A two-dimensional donor in a lens-shaped cavity and an electric field

Hard parabolas keep an electron to r + z < 2 and r − z < 3, with H = −½∇² − 1/r + z, in effective atomic units. Enclose E, the lowest level that is even in y, in the continuum (y, z) plane.

Bounds are rounded outwards (lower ones down, upper ones up), as are the least and greatest ratios before they are added. Gaps come from the printed numbers.

The cavity runs from z = −1.5 to 1, so the free atom gives E ≥ −2 − 1.5.

With ξ = r + z, η = r − z and ψ = f(ξ)g(η), r(H − ε)ψ/ψ = α(ξ) + β(η) − 1, where
  αf = −ξf″ − ½f′ + (0.25ξ² − ½εξ)f,
  βg = −ηg″ − ½g′ + (−0.25η² − ½εη)g.
For positive f and g that vanish at the wall, min α + min β ≥ 1 proves E ≥ ε, and max α + max β ≤ 1 proves E ≤ ε, since (H − ε)ψ/ψ then has one sign (Barta). Put ξ = 2t in f and η = 3t in g, with derivatives in t from now on. When a quotient's numerator and denominator are expanded in t^j(1 − t)^(n − j), it is a weighted mean of the ratios of their coefficients.

At ε = −2.4:
  αf = −½t f″ − 0.25f′ + (2.4t + t²)f, and a finite α needs f″(1) = −½f′(1),
  f = (1 − t)(10 − 13t + 9t² − 2t³) = 10 − 23t + 22t² − 11t³ + 2t⁴,
  α = (5.75 − 3.25t − 7.2t² + 8.6t³ + 4.2t⁴ − 2t⁵)/(10 − 13t + 9t² − 2t³),
  with ratios 5.75/10 ≈ 0.57500, 25.5/37 ≈ 0.68919, 37.3/57 ≈ 0.65439, 25/47 ≈ 0.53191, 15.55/21 ≈ 0.74048, 6.1/4 ≈ 1.52500.
  12βg = −4t g″ − 2g′ + (43.2t − 27t²)g, and a finite β needs g″(1) = −½g′(1),
  g = (1 − t)(11 − 20t + 23t² − 13t³ + 3t⁴) = 11 − 31t + 43t² − 36t³ + 16t⁴ − 3t⁵,
  β = (62 + 21.2t − 535t² + 1263.6t³ − 1182.6t⁴ + 480.6t⁵ − 81t⁶)/[12(11 − 20t + 23t² − 13t³ + 3t⁴)],
  with ratios 62/132 ≈ 0.46970, 393.2/552 ≈ 0.71232, 501/1056 ≈ 0.47443, 575.6/1188 ≈ 0.48451, 540.2/804 ≈ 0.67189, 244.2/300 ≈ 0.81400, 28.8/48 ≈ 0.60000.
Since 0.5319 + 0.4696 > 1, E ≥ −2.4.

At ε = −1.4:
  αf = −½t f″ − 0.25f′ + (1.4t + t²)f,
  f = (1 − t)(9 − 10t + 6t² − t³) = 9 − 19t + 16t² − 7t³ + t⁴,
  α = (4.75 − 6.65t + 2t² − 1.6t³ + 4.6t⁴ − t⁵)/(9 − 10t + 6t² − t³),
  with ratios 4.75/9 ≈ 0.528, 17.1/35 ≈ 0.489, 22.9/56 ≈ 0.409, 12/47 ≈ 0.255, 4.55/21 ≈ 0.217, 2.1/4 ≈ 0.525.
  βg = −(1/3)t g″ − (1/6)g′ + (2.1t − 2.25t²)g,
  g = (1 − t)(7 − 8t + 9t² − 5t³ + t⁴) = 7 − 15t + 17t² − 14t³ + 6t⁴ − t⁵,
  β = (2.5 + 0.2t − 12.05t² + 29.4t³ − 30.75t⁴ + 13.35t⁵ − 2.25t⁶)/(7 − 8t + 9t² − 5t³ + t⁴),
  with ratios 2.5/7 ≈ 0.357, 15.2/34 ≈ 0.447, 26.45/74 ≈ 0.357, 33.2/91 ≈ 0.365, 24.65/65 ≈ 0.379, 7.85/25 ≈ 0.314, 0.4/4 ≈ 0.100.
Since 0.53 + 0.45 < 1, E ≤ −1.4.

Polynomials fitted to flatten α and β do better, and are checked exactly. Numerical solutions guide the fits and each ε. The ranges are taken at ε ≈ E, and gaps are relative to the free level's binding 2. Degrees 2, 3 and 4 gave no enclosure.
degree | range of α | range of β | lower | upper | relative gap | seconds
6 | 4.9e-4 | 0.011 | −1.923 | −1.869 | 0.027 | 0.2
8 | 4.2e-6 | 3.0e-4 | −1.8953 | −1.8939 | 7.0e-4 | 0.2
11 | 3.8e-9 | 5.9e-7 | −1.8946136 | −1.8946110 | 1.3e-6 | 0.2
15 | 1.3e-13 | 5.4e-11 | −1.89461229712 | −1.89461229688 | 1.2e-10 | 0.3
α and β approach the separation constants 0.5531 and 0.4469 (uncertified).

Varying the coefficient of z:
coefficient of z | lower | upper
−1 | −1.7646 | −1.7645
0 | −1.8036 | −1.8035
1 | −1.8947 | −1.8946
2 | −2.0501 | −2.0500
E is concave in that coefficient, so at 1 the chords give −0.156 ≤ ⟨z⟩ ≤ −0.091.